Seven particles with a Coulomb-plus-linear potential: the lowest level of each permutation symmetry

Seven particles of equal mass move in the three-dimensional continuum at zero total momentum, with H = Σpᵢ²/2m + Σv(rᵢⱼ) over 21 pairs and v(r) = r − 0.5/r. Units are ħ = m = 1. Functions of their positions are sorted by Young diagrams, from the symmetric [7] to the antisymmetric [1,1,1,1,1,1,1]. Bound the bottom E of the spectrum for each diagram. Which orderings follow?

Bounds and ranges are rounded outwards (lower ends down, upper ends up). Gaps come from the printed numbers.

Pairs. At zero total momentum H is the sum over pairs of ap² + v with a = 2/7 (Hall–Post), so an even pair is above that operator's lowest even level, and an odd pair above its lowest odd one. These are at least 0.812 and 1.804. On average, even pairs outnumber odd ones by the diagram's content, Σ(column − row).
Stars. H is also half the sum, over each choice of a central particle, of the others moving independently around it in ap² + v with a = 1/6 (Lévy-Leblond). They must fill its levels as if each column of the diagram were one kind of fermion. Let Fₙ be the sum of the lowest n states; labels such as 1p count the levels within a partial wave. A column of length n then contributes [(7 − n)Fₙ + nFₙ₋₁]/2. The lowest states are at or above 0.357 (1s), 1.348 (1p ×3), 1.675 (2s) and 1.970 (1d ×5).
diagram | content | even, odd pairs | pairs: E ≥
[7] | 21 | 21, 0 | 17.05
[6,1] | 14 | 17.5, 3.5 | 20.52
[5,2] | 9 | 15, 6 | 23.00
[5,1,1] | 7 | 14, 7 | 23.99
[4,3] | 6 | 13.5, 7.5 | 24.49
[4,2,1] | 3 | 12, 9 | 25.98
[4,1,1,1] | 0 | 10.5, 10.5 | 27.46
[3,3,1] | 1 | 11, 10 | 26.97
[3,2,2] | −1 | 10, 11 | 27.96
[3,2,1,1] | −3 | 9, 12 | 28.95
[3,1,1,1,1] | −7 | 7, 14 | 30.94
[2,2,2,1] | −6 | 7.5, 13.5 | 30.44
[2,2,1,1,1] | −9 | 6, 15 | 31.93
[2,1,1,1,1,1] | −14 | 3.5, 17.5 | 34.41
[1,1,1,1,1,1,1] | −21 | 0, 21 | 37.88
Stars beat pairs for none of these; for [1,1,1,1,1,1,1] they give 3.5 F₆ ≥ 28.16.

Upper bounds come from one determinant for each column, a product that has exactly that symmetry because the columns fill nested sets of oscillator orbitals, the lowest being exp(−r²/2s), filled in the order x, y, z, xx, xy, xz, yy, …. With Q quanta, their internal kinetic energy is (Q + 9)/2s, and their potential energy is a sum of Talmi integrals Iₖ, the means of v in the densities r²ᵏ exp(−r²/2s). As v is concave in r², any tangent α + λr² lies above it, and that solvable problem bounds E from the same side (envelope theory). The gap to the best lower bound is relative to the trial state's kinetic energy.
diagram | Q | ⟨V⟩ | s | E ≤ | envelope: E ≤ | gap
[7] | 0 | 21I₀ | 0.268 | 17.96 | 23.85 | 5.4%
[6,1] | 1 | (35/2)I₀ + (7/2)I₁ | 0.296 | 21.60 | 27.15 | 6.4%
[5,2] | 2 | (59/4)I₀ + (11/2)I₁ + (3/4)I₂ | 0.321 | 24.94 | 30.22 | 11%
[5,1,1] | 2 | 14I₀ + 7I₁ | 0.321 | 25.09 | 30.22 | 6.4%
[4,3] | 3 | (51/4)I₀ + 6I₁ + (9/4)I₂ | 0.343 | 28.03 | 33.12 | 20%
[4,2,1] | 3 | (23/2)I₀ + (17/2)I₁ + I₂ | 0.344 | 28.28 | 33.12 | 13%
[4,1,1,1] | 3 | (21/2)I₀ + (21/2)I₁ | 0.344 | 28.47 | 33.12 | 5.8%
[3,3,1] | 4 | (39/4)I₀ + (17/2)I₁ + (11/4)I₂ | 0.364 | 31.23 | 35.87 | 24%
[3,2,2] | 4 | 9I₀ + 10I₁ + 2I₂ | 0.365 | 31.38 | 35.87 | 19%
[3,2,1,1] | 4 | (33/4)I₀ + (23/2)I₁ + (5/4)I₂ | 0.365 | 31.53 | 35.87 | 14%
[3,1,1,1,1] | 5 | (27/4)I₀ + (109/8)I₁ − 2I₂ + (21/8)I₃ | 0.384 | 34.18 | 38.50 | 18%
[2,2,2,1] | 5 | 6I₀ + (25/2)I₁ + (5/2)I₂ | 0.384 | 34.52 | 38.50 | 22%
[2,2,1,1,1] | 6 | (81/16)I₀ + (231/16)I₁ − (33/16)I₂ + (57/16)I₃ | 0.401 | 36.94 | 41.03 | 27%
[2,1,1,1,1,1] | 7 | (25/8)I₀ + (67/4)I₁ − (35/8)I₂ + (11/2)I₃ | 0.417 | 39.63 | 43.47 | 27%
[1,1,1,1,1,1,1] | 9 | (157/8)I₁ − (31/4)I₂ + (73/8)I₃ | 0.447 | 44.80 | 48.12 | 34%

What follows. The bounds order 78 of the 105 pairs of diagrams, through chains of these steps: [7] is below [6,1]; [6,1] is below [5,2], [5,1,1] and [4,3]; [5,2] and [5,1,1] are below [4,2,1], [4,1,1,1], [3,3,1] and [3,2,2]; [4,3], [4,2,1] and [4,1,1,1] are below [3,2,1,1], [3,1,1,1,1] and [2,2,2,1]; [3,3,1], [3,2,2] and [3,2,1,1] are below [2,2,1,1,1] and [2,1,1,1,1,1]; [3,1,1,1,1] is below [2,1,1,1,1,1] and [1,1,1,1,1,1,1]; and more. The step from [7] to [6,1] costs between 2.5 and 4.6.